Partition function of an Ising spin glass on a bipyramid over a 5-gon

Spins σ = ±1 on sites a to g have H = −ΣJσσ′ over 15 bonds.
J = 1: ac, cd, cg, de, ef, fg
J = −1: ab, ad, ae, af, bc, bf, bg, dg, eg
Bound ln Z at kT = 2.

Bounds are rounded outwards (lower ones down, upper ones up), and the gaps between them come from the printed numbers.

As a trial state, keep only the tree ae, bc, bf, bg, de, eg. Correlations multiply along it, with t = tanh(1/2) = 0.46212, so the other bonds' J⟨σσ⟩ are: ab via eg, t³; ac via egb, t⁴; ad via e, t²; af via egb, −t⁴; cd via bge, −t⁴; cg via b, t²; dg via e, t²; ef via gb, −t³; fg via b, t². Gibbs–Bogoliubov adds (4t² − t⁴)/T to 7 ln 2 + 6 ln cosh(1/2), so ln Z ≥ 5.977. Retuning the tree's correlations gives 6.298, with ae moving most, to −0.88.

If a random tree contains each bond with probability ρ, then H is the mean of tree models with couplings J/ρ, and convexity bounds ln Z from above. With the three trees
af, bg, cd, cg, de, fg
af, bc, bf, cd, ef, eg
ab, ac, ad, ae, dg, ef
equally likely, ln Z ≤ 7 ln 2 + 4 ln cosh(3/2) + 2 ln cosh(3/4) ≤ 8.791. Over all 1,805 spanning trees, ρ is the effective resistance: 37/95 on ab, ac, ad, ae, af, bg, cg, dg, eg, fg; 8/19 on bc, bf, cd, de, ef. That gives 8.669.

Any n sites can hold Σρ ≤ n − 1, and within that limit the best ρ evens out |J|/ρ. The densest part is the whole graph, with Σ|J| = 15 for six tree bonds. So ln Z ≤ 7 ln 2 + 6 ln cosh(5/4) ≤ 8.667, whatever the signs.

Splitting Z by the relative signs of some spins merges them into one, which feels the sum of their fields. Each line bounds one branch's ln Z with its own best ρ, after any constant ΣJσσ′/T among the merged spins.
a = g: field −2b + 2c − 2d − 2e; 6 ln 2 + 4 ln cosh(11/8) + ln cosh(1) ≤ 7.568
a = −g: field −2f; 6 ln 2 + ln cosh(1) + 4 ln cosh(5/8) ≤ 5.328
a = g = c: field −3b − d − 2e; 1 + 5 ln 2 + ln cosh(3/2) + 3 ln cosh(1) ≤ 6.62252
a = g = −c: field −b − 3d − 2e; −1 + 5 ln 2 + 2 ln cosh(3/2) + 2 ln cosh(3/4) ≤ 4.69315
a = −g = c: field −b + d − 2f; 5 ln 2 + 2 ln cosh(1) + 2 ln cosh(3/4) ≤ 4.84983
a = −g = −c: field b − d − 2f; 5 ln 2 + 2 ln cosh(1) + 2 ln cosh(3/4) ≤ 4.84983
a = g = c = f: field −4b − d − e; 1 + 4 ln 2 + ln cosh(2) + 2 ln cosh(3/4) ≤ 5.6142
a = g = c = −f: field −2b − d − 3e; 1 + 4 ln 2 + ln cosh(3/2) + 2 ln cosh(1) ≤ 5.4956
a = g = −c = f: field −2b − 3d − e; −1 + 4 ln 2 + ln cosh(3/2) + 2 ln cosh(1) ≤ 3.4956
a = g = −c = −f: field −3d − 3e; −1 + 4 ln 2 + 2 ln cosh(7/4) ≤ 3.9458
a = −g = c = f: field −2b + d + e; −1 + 4 ln 2 + ln cosh(1) + 2 ln cosh(3/4) ≤ 2.7230
a = −g = c = −f: field d − e; 1 + 4 ln 2 + 2 ln cosh(3/4) ≤ 4.2892
a = −g = −c = f: field −d + e; −1 + 4 ln 2 + 2 ln cosh(3/4) ≤ 2.2892
a = −g = −c = −f: field 2b − d − e; 1 + 4 ln 2 + ln cosh(1) + 2 ln cosh(3/4) ≤ 4.7230
The table sums Z over the branches, giving each its own retuned tree for the lower bound. The spins are picked greedily for the upper bound, in an untimed search. Gaps are relative to ln Z − 7 ln 2, which by enumeration is 1.787.
spins merged | ln Z ≥ | ln Z ≤ | gap | time
ag | 6.519 | 7.670 | 64% | 0.06 s
agc | 6.549 | 7.018 | 26% | 0.1 s
agcf | 6.603 | 6.701 | 5.5% | 0.1 s

Of ten rings of 3 bonds, abf, acd, cdg and efg are frustrated; of 20 rings of 4 bonds, 12 are frustrated. Enumeration gives the levels −9 (×4), −7 (×2), −5 (×16), −3 (×22), … and ln Z = 6.639. Bethe's choice ρ = 1 gives 6.654. At other temperatures, without branching, ln Z is bounded as follows.
T | tree ≥ | exact | reweighted ≤
8 | 4.90 | 4.97 | 5.15
4 | 5.12 | 5.33 | 5.96
1 | 10.42 | 10.53 | 15.74
1/2 | 19.38 | 19.40 | 30.70